Two-electron density-matrix bounds for the 1-silylallyl radical (H₃SiCHCHCH₂) with Si–C3 at 2.2 Å, (7e, 7o)

The model geometry is Cs, with these bond lengths in Å: C1–C2 1.36; C2–C3 1.39; Si–C3 1.86; C1–H1 1.08; C1–H2 1.08; C2–H3 1.08; C3–H4 1.08; Si–H5, Si–H6 1.47; Si–H7 1.46. Angles: C3–C2–C1 124°, Si–C3–C2 125°, H3–C2–C1 118°, H1–C1–C2 122°, H2–C1–C2 121°, H4–C3–C2 116°, H7–Si–C3 109°, H5–Si–C3 110°. Dihedrals: H5–Si–C3–C2 120°, Si–C3–C2–C1 180°, C3–C2–C1–H1 180°, H2–C1–C2–C3 0°, H4–C3–C2–C1 0°, H7–Si–C3–C2 0°, H3–C2–C1–H1 0°. From there Si–C3 is set to 2.2 Å, the pieces moving rigidly. H is the Coulomb Hamiltonian of 7 electrons in the 7 natural orbitals of a ²A″ CASSCF/6-31G solution, with 16 inner orbitals (14 a′, 2 a″) kept full. This finite model is defined by its integrals in double precision, and its lower bounds say nothing about the continuum.

Orbitals (Cs labels; main atomic weights):
1 (a′): σ(C2–C3); C2 2p 38%, C3 2p 33%
2 (a′): σ(Si–C3); C3 2p 42%, Si 3p 34%
3 (a″): π(C–C); C2 2p 49%, C3 2p 27%
4 (a″): nonbonding; C1 2p 52%, C3 2p 46%
5 (a″): π*(C–C); C2 2p 50%, C3 2p 27%
6 (a′): σ*(Si–C3); Si 3p 39%, C3 2p 24%, C3 2s 17%
7 (a′): σ*(C2–C3); C3 2p 34%, C2 2p 27%, C2 2s 21%

The determinant Φ with occupations |2221000⟩ and unpaired spins up lies at −406.4078 hartree. E is H's lowest doublet eigenvalue, in millihartree (mEh) from there, and −E will be called the correlation energy. How closely does each positivity condition bound E, and what does it forbid?

Energy bounds are rounded outwards (lower ones down, upper ones up). The gaps and percentages that follow come from the printed numbers, and are rounded down where marked ≥.

⟨H⟩ is linear in the one- and two-electron density matrices (the moments), so its minimum under conditions that every state obeys is a lower bound, here certified in interval arithmetic. The minimizing moments are called the optimum. With annihilators a, occupations n = a†a and their total N, ⟨B†B⟩ ≥ 0 for any linear combination B of monomials aa (D), a†a† (Q) or a†a (G). For aaa (T1) or a†aa (T2), the three-electron terms cancel in ⟨B†B + BB†⟩ ≥ 0. With S_z = S = 1/2, the sum rules are ⟨X(N↑ − 4)⟩ = ⟨X(N↓ − 3)⟩ = ⟨XS₊⟩ = 0 for X = 1 or a†a. They fix 6 ↑↑, 12 ↑↓ and 3 ↓↓ electron pairs, and 3, 12 and 6 hole pairs. The 903 distinct moments fill blocks of these sizes.
operators | A′ | A″
D, Q, ΔS_z = 0 | 25 | 24
D, Q, ΔS_z = ±1 | 9 | 12
G, ΔS_z = 0 | 50 | 48
G, ΔS_z = ±1 | 25 | 24
T1, ΔS_z = ±1/2 | 72 | 75
T1, ΔS_z = ±3/2 | 16 | 19
T2, ΔS_z = ±1/2 | 244 | 246
T2, ΔS_z = ±3/2 | 72 | 75

H couples Φ by V = 116 mEh to a function with occupations |2211100⟩ that lies Δ = 499 above it, so those two alone reach about Δ/2 − √(V² + Δ²/4) = −26. Full CI (392 ²A″ functions) gives a state Ψ with the leading weights |2221000⟩ 0.899, |2211100⟩ 0.046, |2201200⟩ 0.016, |2021020⟩ 0.016, |1211101⟩ 0.0046, |0221002⟩ 0.0034 and occupations 1.981, 1.956, 1.910, 0.999, 0.091, 0.044, 0.019. Ψ proves E ≤ −93.938 and is numerically exact, so a lower bound's gap to that is its own slack. Among cheaper upper bounds, CISD (85 functions) gives −88.5, CISDT (233 functions) gives −91.7 and CISDTQ (353 functions) gives −93.869, with excitations counted by orbital occupations.

In the ladder, Pauli caps each spin orbital at one electron. An eigenvalue is the least value of a condition's mean square over B with coefficients of norm 1, and the last column has those below −10⁻⁵ of the next two conditions, at each optimum.
conditions | E ≥ | gap | gap over −E | seconds | eigenvalues
D | −2250 | 2156.062 | 2295% | 0.4 | Q −2.4, G −8.7
D+Pauli | −1780 | 1686.062 | 1795% | 0.4 | Q −0.97, G −3.4
DQ | −445 | 351.062 | 374% | 0.4 | G −1.2, T1 −0.34
DG | −104.83 | 10.892 | 12% | 0.7 | Q −0.028, T1 −0.024
DQG | −101.82 | 7.882 | 8.4% | 0.7 | T1 −0.0068, T2 −0.013
DQG+T1 | −95.877 | 1.939 | 2.1% | 1.6 | T2 −0.0017
DQG+T2 | −94.228 | 0.290 | 0.31% | 9.0 | T1 −0.00003
DQG+T1+T2 | −94.226 | 0.288 | 0.31% | 11 | –

D alone lets orbital 2 [σ(Si–C3)] hold 3.41 electrons, and Pauli closes 22% of the D gap.

The D+Pauli optimum violates Q, for example on orbital 1 [σ(C2–C3)]. For B = a†₁↑a†₁↓, B†B = (1−n₁↑)(1−n₁↓) = 1 − n₁↑ − n₁↓ + n₁↑n₁↓ has the mean 0.005 in Ψ, but −0.936 in that optimum. In all, Q closes 79% of the D+Pauli gap. Imposing this inequality alone gives E ≥ −1646, or 10% of the gain from Q.

The DQ optimum violates G, for example on orbitals 1 [σ(C2–C3)], 2 [σ(Si–C3)] and 6 [σ*(Si–C3)]. Take B₁ = a†₁↓a₆↓ and B₂ = a†₁↓a₂↓.
rounded mean of | Ψ | DQ
B₁†B₁ = (1−n₁↓)n₆↓ = n₆↓ − n₁↓n₆↓ | 0.001 | 0.040
B₂†B₂ = (1−n₁↓)n₂↓ = n₂↓ − n₁↓n₂↓ | 0.009 | −0.036
B₁†B₂ = (1 − n₁↓)a†₆↓a₂↓ | 0.000 | 0.125
The last column's −0.036 for B₂ is already impossible, and the cross term makes it worse. For B = B₁ − B₂, ⟨B†B⟩ = 0.040 − 0.036 − 2×0.125 = −0.246, against 0.010 in Ψ. In all, G closes 98% of the DQ gap. Imposing this 2×2 block alone gives E ≥ −441, or 1.2% of the gain from G. All of G on these 3 orbitals gives E ≥ −428, or 5.0% of that gain.

The DG optimum violates Q, for example on orbitals 1 [σ(C2–C3)], 2 [σ(Si–C3)] and 6 [σ*(Si–C3)]. Take B₁ = a†₆↑a†₆↓, B₂ = a†₂↑a†₂↓ and B₃ = a†₁↑a†₁↓.
rounded mean of | Ψ | DG
B₁†B₁ = (1−n₆↑)(1−n₆↓) = 1 − n₆↑ − n₆↓ + n₆↑n₆↓ | 0.973 | 0.969
B₂†B₂ = (1−n₂↑)(1−n₂↓) = 1 − n₂↑ − n₂↓ + n₂↑n₂↓ | 0.018 | 0.020
B₃†B₃ = (1−n₁↑)(1−n₁↓) = 1 − n₁↑ − n₁↓ + n₁↑n₁↓ | 0.005 | 0.006
B₁†B₂ = a₆↓a₆↑a†₂↑a†₂↓ = a†₂↑a†₂↓a₆↓a₆↑ | −0.129 | −0.143
B₁†B₃ = a₆↓a₆↑a†₁↑a†₁↓ = a†₁↑a†₁↓a₆↓a₆↑ | −0.009 | −0.049
B₂†B₃ = a₂↓a₂↑a†₁↑a†₁↓ = a†₁↑a†₁↓a₂↓a₂↑ | 0.002 | −0.004
For B = B₁ + 4B₂ + 3B₃, the last column gives ⟨B†B⟩ = 0.969 + 16×0.020 + 9×0.006 − 8×0.143 − 6×0.049 − 24×0.004 = −0.191, against 0.268 in Ψ. In all, Q closes 28% of the DG gap. Imposing this 3×3 block alone gives E ≥ −104.42, or 14% of the gain from Q. All of Q on these 3 orbitals gives E ≥ −104.29, or 18% of that gain.

The DQG optimum violates T1, for example on orbitals 2 [σ(Si–C3)], 4 [nonbonding], 5 [π*(C–C)] and 6 [σ*(Si–C3)]. Take B₁ = a₅↓a₄↓a₂↑ and B₂ = a₆↓a₄↓a₄↑ (braces are anticommutators).
rounded mean of | Ψ | DQG
{B₁†, B₁} = n₂↑n₄↓n₅↓ + (1−n₂↑)(1−n₄↓)(1−n₅↓) = 1 − n₂↑ − n₄↓ − n₅↓ + n₂↑n₄↓ + n₂↑n₅↓ + n₄↓n₅↓ | 0.0181 | 0.0184
{B₂†, B₂} = n₄↑n₄↓n₆↓ + (1−n₄↑)(1−n₄↓)(1−n₆↓) | 0.0020 | −0.0001
{B₁†, B₂} = [n₄↓ + (1−n₄↓)]a†₂↑a†₅↓a₆↓a₄↑ = a†₂↑a†₅↓a₆↓a₄↑ | 0.0027 | 0.0061
The last column's −0.0001 for B₂ is already impossible, and the cross term makes it worse. For B = B₁ − 2B₂, ⟨B†B + BB†⟩ = 0.0184 − 4×0.0001 − 4×0.0061 = −0.0064, against 0.0153 in Ψ. In all, T1 closes 75% of the DQG gap. Imposing this 2×2 block alone gains next to nothing. All of T1 on these 4 orbitals gives E ≥ −101.65, or 2.9% of the gain from T1.

The DQG optimum violates T2, for example on orbitals 2 [σ(Si–C3)], 3 [π(C–C)], 5 [π*(C–C)] and 6 [σ*(Si–C3)]. Take B₁ = a†₅↑a₆↓a₆↑ and B₂ = a†₃↓a₆↓a₂↓.
rounded mean of | Ψ | DQG
{B₁†, B₁} = (1−n₅↑)n₆↑n₆↓ + n₅↑(1−n₆↑)(1−n₆↓) = n₅↑ − n₅↑n₆↑ − n₅↑n₆↓ + n₆↑n₆↓ | 0.0749 | 0.0671
{B₂†, B₂} = n₂↓(1−n₃↓)n₆↓ + (1−n₂↓)n₃↓(1−n₆↓) | 0.0038 | −0.0004
{B₁†, B₂} = [n₆↓ + (1−n₆↓)]a†₃↓a†₆↑a₅↑a₂↓ = a†₃↓a†₆↑a₅↑a₂↓ | 0.0112 | 0.0119
The last column's −0.0004 for B₂ is already impossible, and the cross term makes it worse. For B = B₁ − 4B₂, ⟨B†B + BB†⟩ = 0.0671 − 16×0.0004 − 8×0.0119 = −0.0345, against 0.0461 in Ψ. In all, T2 closes 96% of the DQG gap. Imposing this 2×2 block alone gives E ≥ −101.76, or 0.8% of the gain from T2. All of T2 on these 4 orbitals gives E ≥ −101.57, or 3.3% of that gain.

T2 closes 85% of the DQG+T1 gap. Its eigenvalue −0.0017 at that optimum belongs to B = 0.42 n₅↑a₃↓ + 0.31 a†₅↑a₄↓a₄↑ + 0.25 n₇↑a₃↓ − 0.25 n₄↑a₃↓ − 0.24 a†₆↑a₆↓a₄↑ + …

The optima's moments, here and above, are uncertified. In this selection, n with no arrow counts both spins, and S is an orbital's spin.
rounded mean of | Ψ | DQG+T1+T2 | DQG+T1 | DQG | DQ
n₁ | 1.981 | 1.981 | 1.980 | 1.978 | 1.707
n₂ | 1.956 | 1.955 | 1.953 | 1.949 | 1.521
n₃ | 1.910 | 1.910 | 1.908 | 1.903 | 1.461
n₄ | 0.999 | 0.999 | 1.001 | 1.000 | 1.036
n₅ | 0.091 | 0.091 | 0.092 | 0.097 | 0.506
n₆ | 0.044 | 0.045 | 0.047 | 0.051 | 0.479
n₇ | 0.019 | 0.019 | 0.019 | 0.021 | 0.291
a†₆↑a†₆↓a₂↓a₂↑ | −0.129 | −0.129 | −0.131 | −0.139 | −0.138
a†₅↑a†₅↓a₃↓a₃↑ | −0.123 | −0.123 | −0.124 | −0.128 | −0.196
a†₇↑a†₇↓a₁↓a₁↑ | −0.062 | −0.062 | −0.063 | −0.070 | −0.160
S₃·S₄ | −0.024 | −0.024 | −0.024 | −0.025 | 0.036
S₄·S₅ | −0.024 | −0.024 | −0.024 | −0.026 | 0.034

So −94.226 ≤ E ≤ −93.938. CISD provably holds at least 88.5/101.82 ≥ 86.9% of the correlation energy by DQG, and 88.5/94.226 ≥ 93.9% by DQG+T1+T2.